15 strictly correlated electrons in a power-law dot

In the continuous plane, 15 electrons have a density ρ ∝ (1 + r²/4)⁻⁵. Pairs at distance d repel with w = 1/d. V is the least mean repulsion of any plan, a joint distribution of the 15 positions with density ρ.

Bounds on V are rounded outwards (lower ones down, upper ones up), and percentages come from the printed numbers unless stated otherwise.

A first bound uses only ∫r²ρ = 15·(4/3) = 20. As Σ_{i<j} d² = 15Σ|r_i|² − |Σr_i|², the mean d² of the 105 pairs is at most (1/7)·20 ≈ 2.857, and since w is falling and convex in d², V is at least 105 times w at that d²: V ≥ 62.1.

Upper bounds. The mean number N(r) within r is 1, 2, … at r = 0.264, 0.382, 0.479, 0.568, 0.653, 0.738, 0.825, 0.916, 1.01, 1.12, 1.25, 1.41, 1.62, 1.97. Cut ρ into 1500 thin annuli of equal weight, deal them into 100 equally likely configurations, optimize each one's angles and rotate it at random. Placing electrons at N(r) = t, 1 + t, 2 + t, … for 0 < t < 1 gives V ≤ 91.595, the zigzag t, 2 − t, 2 + t, 4 − t, 4 + t, … gives 91.408, and annealing the deal gives 91.352 (7 s).

Lower bounds. Suppose w ≥ g = u(r) + u(r′) + Σ_{l≤L} K_l(r, r′) cos lθ at all radii and mutual angles θ, where each kernel K_l is positive semidefinite. Summed over all pairs and self-pairs, its term is a sum of squared multipole moments, which average at least those of ρ (zero for l > 0). So V ≥ 14∫ρu + ½∬ρρK₀ − ½Σ∫ρK_l(r, r). A semidefinite program finds g in 20 radial splines, and interval arithmetic checks it everywhere, lowering it slightly where needed. Gaps to the best plan are relative to its repulsion:
L | unknowns | V ≥ | gap | time | g at r = r′ = 0.87
0 | 210 | 64.651 | 29% | 5 s | 0.575
1 | 420 | 81.858 | 10% | 9 s | 0.808 + 0.337 cos θ
2 | 630 | 87.849 | 3.8% | 14 s | 0.944 + 0.531 cos θ + 0.161 cos 2θ
3 | 840 | 90.136 | 1.3% | 15 s | 1.032 + 0.663 cos θ + 0.265 cos 2θ + 0.082 cos 3θ
4 | 1050 | 90.950 | 0.44% | 13 s | 1.091 + 0.757 cos θ + 0.336 cos 2θ + 0.138 cos 3θ + 0.043 cos 4θ
6 | 1470 | 91.240 | 0.12% | 21 s | 1.141 + 0.839 cos θ + 0.404 cos 2θ + 0.192 cos 3θ + 0.082 cos 4θ + 0.029 cos 5θ + 0.006 cos 6θ
8 | 1890 | 91.243 | 0.12% | 41 s | 1.141 + 0.838 cos θ + 0.404 cos 2θ + 0.192 cos 3θ + 0.082 cos 4θ + 0.029 cos 5θ + 0.006 cos 6θ
Terms of g under 0.0005 in size are left out.

So 91.243 ≤ V ≤ 91.352. What follows is uncertified. In the best plan, multipole fluctuations account for 2% of the unrounded gap (l = 0), 17% (l = 1), 7% (l = 2), 4% (l = 3) and 4% (l = 4). The rest is any other l, w − g on the plan's pairs, and discretization.

The bound's derivative approximates the Kantorovich potential v = δV/δρ; a trap −v would balance the repulsion. The last three columns are averages over the best plan, for an electron at r and for the count within r:
r | N(r) | ρ | v − v(2.8) | r² × outward force | distance to nearest neighbour | count's variance
0.12 | 0.21 | 4.7 | 14.1 | 0.04 | 0.47 | 0.2
0.2 | 0.59 | 4.5 | 13.8 | 0.18 | 0.47 | 0.2
0.4 | 2.18 | 3.9 | 12.7 | 1.18 | 0.50 | 0.3
0.54 | 3.68 | 3.4 | 11.6 | 2.45 | 0.52 | 0.2
0.67 | 5.20 | 2.8 | 10.5 | 3.99 | 0.56 | 0.4
0.8 | 6.72 | 2.3 | 9.29 | 5.74 | 0.59 | 0.2
0.94 | 8.25 | 1.8 | 8.06 | 7.57 | 0.63 | 0.5
1.1 | 9.79 | 1.3 | 6.76 | 9.32 | 0.68 | 0.2
1.3 | 11.34 | 0.82 | 5.33 | 11.00 | 0.82 | 0.3
1.6 | 12.93 | 0.40 | 3.62 | 12.44 | 0.98 | 0.4
2.2 | 14.37 | 0.091 | 1.36 | 13.75 | 1.4 | 0.2
2.8 | 14.80 | 0.021 | 0 | 14.18 | 1.9 | 0.2

How closely the rounded series for g follow w at r = r′ = 0.87:
θ | w | L = 1 | L = 2 | L = 4 | L = 8
15° | 4.403 | 1.134 | 1.596 | 2.232 | 2.485
30° | 2.221 | 1.100 | 1.484 | 1.893 | 1.997
45° | 1.502 | 1.046 | 1.319 | 1.486 | 1.495
60° | 1.149 | 0.977 | 1.129 | 1.142 | 1.146
75° | 0.944 | 0.895 | 0.942 | 0.920 | 0.941
90° | 0.813 | 0.808 | 0.783 | 0.798 | 0.813
105° | 0.724 | 0.721 | 0.667 | 0.723 | 0.723
120° | 0.664 | 0.640 | 0.598 | 0.661 | 0.663
150° | 0.595 | 0.516 | 0.565 | 0.582 | 0.595
180° | 0.575 | 0.471 | 0.574 | 0.575 | 0.574

Each program's dual is a relaxed pair distribution. In any plan 15 + 2⟨Σ_{i<j} cos lθ⟩ is a mean square, but these distributions need to keep it nonnegative only for l ≤ L:
l | L = 1 | L = 2 | L = 4 | L = 8 | plan
1 | 0.1 | 0.3 | 0.03 | 0.1 | 0.2
2 | −186 | 0.3 | 1.8 | 1.4 | 1.7
3 | 54 | −170 | 0.7 | 2.6 | 1.9
4 | 199 | 70 | 6 | 0.5 | 0.6
5 | −46 | 26 | −109 | 15 | 21
6 | −143 | 159 | 86 | 2.5 | 2.9